Bounds on LiHe₃⁷⁺ (line, R = 1 bohr) carried over from other molecules

Two electrons move in the continuum around fixed nuclei: Li, He(1), He(2) and He(3) lie on a line in that order, with spacing R, where R = 1. In atomic units Ĥ = h₁ + h₂ + 1/r₁₂, with h = −∇²/2 − 3/r_Li − 2/r_He(1) − 2/r_He(2) − 2/r_He(3). Energies omit the nuclear repulsion, 2·4/1 + 6/1 + 4/2 + 6/2 + 6/3 = 21. The point group is C∞v, of whose rotations about the z axis only multiples of 45° are used to sort the states. How well do certified results for other charges and sizes bound the energy E of its lowest singlet and triplet, with no new integral?

Bounds are rounded outwards (lower ones down, upper ones up), with L/κ and its weighted sum rounded down and the cost of missing charge up. Percentages come from the printed numbers.

Let another molecule have the certified lower bound L, and fit on some of these centres when enlarged κ times. Scaling gives κT − ΣZ/r + 1/r₁₂ ≥ L/κ with its charges Z, where T is the kinetic energy. From a library of solved molecules of comparable charge and size, a linear program picks some, with weights w that use no more repulsion than Ĥ has (Σw ≤ 1), and leave a share t = 1 − Σwκ ≥ 0 of T. If charges totalling z are missing once w is rounded down, they and tT are bounded like a hydrogenic atom, which costs z²/t for singlets and 5z²/(8t) for triplets. Then E is at least Σ wL/κ less that cost. Each row names a molecule, its charges and the centres that it is put on, and κ is the first two centres' distance here over that in the molecule (rounded up if irrational).

singlets of diatomics | L | κ | Z at Li | Z at He(1) | Z at He(2) | Z at He(3) | L/κ | w
Li₂⁴⁺ (3, 3) on Li, He(2) | −10.670 | 2/3 = 2/3 | 3 | 0 | 3 | 0 | −16.005 | 3/7
B₂⁸⁺ (5, 5) on Li, He(1) | −34.558 | 1/1 = 1 | 5 | 5 | 0 | 0 | −34.558 | 0.1
B₂⁸⁺ (5, 5) on Li, He(2) | −29.508 | 2/2 = 1 | 5 | 0 | 5 | 0 | −29.508 | 1/7
B₂⁸⁺ (5, 5) on He(1), He(3) | −29.508 | 2/2 = 1 | 0 | 5 | 0 | 5 | −29.508 | 0.04
C₂¹⁰⁺ (6, 6) on He(1), He(3) | −43.354 | 2/1.5 = 4/3 | 0 | 6 | 0 | 6 | −32.516 | 3/14
N₂¹²⁺ (7, 7) on Li, He(3) | −57.682 | 3/1.5 = 2 | 7 | 0 | 0 | 7 | −28.841 | 1/14
weighted sum |  | 349/350 | 3 | 139/70 | 2 | 139/70 | −24.7387 | 349/350

With z = 1/70 + 1/70 and t = 1/350, E ≥ −24.7387 − 0.2858 = −25.0245.

singlets of up to three centres | L | κ | Z at Li | Z at He(1) | Z at He(2) | Z at He(3) | L/κ | w
Li₂He⁶⁺ (3, 2, 3) on Li, He(1), He(3) | −13.951 | 1/1 = 1 | 3 | 2 | 0 | 3 | −13.951 | 0.312
Li₂He⁶⁺ (3, 2, 3) on He(3), He(2), Li | −13.951 | 1/1 = 1 | 3 | 0 | 2 | 3 | −13.951 | 0.264
Li₃⁷⁺ (3, 3, 3) on Li, He(1), He(2) | −15.872 | 1/1.5 = 2/3 | 3 | 3 | 3 | 0 | −23.808 | 0.173
Be₂Li⁹⁺ (4, 3, 4) on Li, He(1), He(2) | −29.642 | 1/0.8 = 1.25 | 4 | 3 | 4 | 0 | −23.714 | 0.163
Be₂Li⁹⁺ (4, 3, 4) on He(1), He(2), He(3) | −29.642 | 1/0.8 = 1.25 | 0 | 4 | 3 | 4 | −23.714 | 0.067
B₃¹³⁺ (5, 5, 5) on Li, He(1), He(2) | −42.865 | 1/1 = 1 | 5 | 5 | 5 | 0 | −42.865 | 0.019
weighted sum |  | 5987/6000 | 2.994 | 1.995 | 1.995 | 1.996 | −18.4233 | 0.998

With z = 0.006 + 0.005 + 0.005 + 0.004 and t = 13/6000, E ≥ −18.4233 − 0.1847 = −18.6080.

singlets of up to four centres | L | κ | Z at Li | Z at He(1) | Z at He(2) | Z at He(3) | L/κ | w
LiHe₂⁵⁺ (3, 2, 2) on Li, He(1), He(2) | −14.212 | 1/1 = 1 | 3 | 2 | 2 | 0 | −14.212 | 1/3
Li₂He₂⁸⁺ (3, 2, 2, 3) on Li, He(1), He(2), He(3) | −17.565 | 1/1 = 1 | 3 | 2 | 2 | 3 | −17.565 | 2/3
weighted sum |  | 1 | 3 | 2 | 2 | 2 | −16.4474 | 1

No charge is missing, so E ≥ −16.4474. From above, the library's best singlet trial function for this shape, that of HeH₃³⁺ (2, 1, 1, 1) on Li, He(1), He(2), He(3), with κ = 2/3, has T ≤ 2.723, 1/r₁₂ ≤ 0.738 and Σ1/r ≥ 2.848 at Li, 1.790 at He(1), 1.022 at He(2) and 0.584 at He(3), so E ≤ 2.723/(2/3)² + (0.738 − 3·2.848 − 2·1.790 − 2·1.022 − 2·0.584)/(2/3) ≤ −15.770.

triplets of diatomics | L | κ | Z at Li | Z at He(1) | Z at He(2) | Z at He(3) | L/κ | w
BeLi⁵⁺ (4, 3) on Li, He(2) | −14.909 | 2/2.5 = 0.8 | 4 | 0 | 3 | 0 | −18.637 | 0.529
B₂⁸⁺ (5, 5) on Li, He(2) | −29.508 | 2/2 = 1 | 5 | 0 | 5 | 0 | −29.508 | 0.082
B₂⁸⁺ (5, 5) on He(1), He(3) | −29.508 | 2/2 = 1 | 0 | 5 | 0 | 5 | −29.508 | 0.128
C₂¹⁰⁺ (6, 6) on Li, He(1) | −49.728 | 1/0.8 = 1.25 | 6 | 6 | 0 | 0 | −39.783 | 0.039
C₂¹⁰⁺ (6, 6) on He(1), He(3) | −43.352 | 2/1.5 = 4/3 | 0 | 6 | 0 | 6 | −32.514 | 0.187
N₂¹²⁺ (7, 7) on Li, He(3) | −57.681 | 3/1.5 = 2 | 7 | 0 | 0 | 7 | −28.841 | 0.033
weighted sum |  | 59837/60000 | 2.991 | 1.996 | 1.997 | 1.993 | −24.6391 | 0.998

With z = 0.009 + 0.004 + 0.003 + 0.007 and t = 163/60000, E ≥ −24.6391 − 0.1218 = −24.7609.

triplets of up to three centres | L | κ | Z at Li | Z at He(1) | Z at He(2) | Z at He(3) | L/κ | w
Li₂He⁶⁺ (3, 2, 3) on Li, He(1), He(3) | −13.885 | 1/1 = 1 | 3 | 2 | 0 | 3 | −13.885 | 0.3
Li₂He⁶⁺ (3, 2, 3) on He(3), He(2), Li | −13.885 | 1/1 = 1 | 3 | 0 | 2 | 3 | −13.885 | 0.3
He₃⁴⁺ (2, 2, 2) on Li, He(1), He(2) | −7.153 | 1/2 = 0.5 | 2 | 2 | 2 | 0 | −14.306 | 0.04
Li₃⁷⁺ (3, 3, 3) on Li, He(1), He(2) | −15.531 | 1/1.5 = 2/3 | 3 | 3 | 3 | 0 | −23.297 | 0.12
Be₃¹⁰⁺ (4, 4, 4) on Li, He(1), He(2) | −32.951 | 1/0.8 = 1.25 | 4 | 4 | 4 | 0 | −26.361 | 0.19
Be₃¹⁰⁺ (4, 4, 4) on He(1), He(2), He(3) | −32.951 | 1/0.8 = 1.25 | 0 | 4 | 4 | 4 | −26.361 | 0.05
weighted sum |  | 1 | 3 | 2 | 2 | 2 | −18.0256 | 1

No charge is missing, so E ≥ −18.0256.

triplets of up to four centres | L | κ | Z at Li | Z at He(1) | Z at He(2) | Z at He(3) | L/κ | w
BeLiHe⁷⁺ (4, 2, 3) on Li, He(1), He(2) | −21.859 | 1/0.8 = 1.25 | 4 | 2 | 3 | 0 | −17.488 | 0.15
HeH₃³⁺ (2, 1, 1, 1) on Li, He(1), He(2), He(3) | −5.392 | 1/1.5 = 2/3 | 2 | 1 | 1 | 1 | −8.088 | 0.15
LiHe₂H⁶⁺ (3, 2, 2, 1) on Li, He(1), He(2), He(3) | −15.941 | 1/0.8 = 1.25 | 3 | 2 | 2 | 1 | −12.753 | 0.05
Li₂He₂⁸⁺ (3, 2, 2, 3) on Li, He(1), He(2), He(3) | −17.471 | 1/1 = 1 | 3 | 2 | 2 | 3 | −17.471 | 0.5
Li₂He₂⁸⁺ (3, 3, 2, 2) on Li, He(1), He(2), He(3) | −18.626 | 1/1 = 1 | 3 | 3 | 2 | 2 | −18.626 | 0.15
weighted sum |  | 1 | 3 | 2 | 2 | 2 | −16.0035 | 1

No charge is missing, so E ≥ −16.0035. From above, the library's best triplet trial function for this shape, that of HeH₃³⁺ (2, 1, 1, 1) on Li, He(1), He(2), He(3), with κ = 2/3, has T ≤ 2.871, 1/r₁₂ ≤ 0.384 and Σ1/r ≥ 2.364 at Li, 1.540 at He(1), 1.496 at He(2) and 0.880 at He(3), so E ≤ 2.871/(2/3)² + (0.384 − 3·2.364 − 2·1.540 − 2·1.496 − 2·0.880)/(2/3) ≤ −15.350.

Solving this system directly shows the losses. In brackets is each bound's distance from the direct upper bound, relative to the ionization energy (the ion's ground energy, from a separate trial function, less this level's upper bound: −8.612 + 15.997 = 7.385 for ¹Σ⁺, −8.612 + 15.511 = 6.899 for ³Σ⁺):

spin | direct enclosure | direct, without electron repulsion | carried lower bounds | carried upper bound
singlet | [−15.998535, −15.997634] | −17.244 (17%) | −25.0245 (122%), −18.6080 (35%), −16.4474 (6.1%) | −15.770 (3.1%)
triplet | [−15.512417, −15.511948] | −16.169 (9.5%) | −24.7609 (134%), −18.0256 (36%), −16.0035 (7.1%) | −15.350 (2.3%)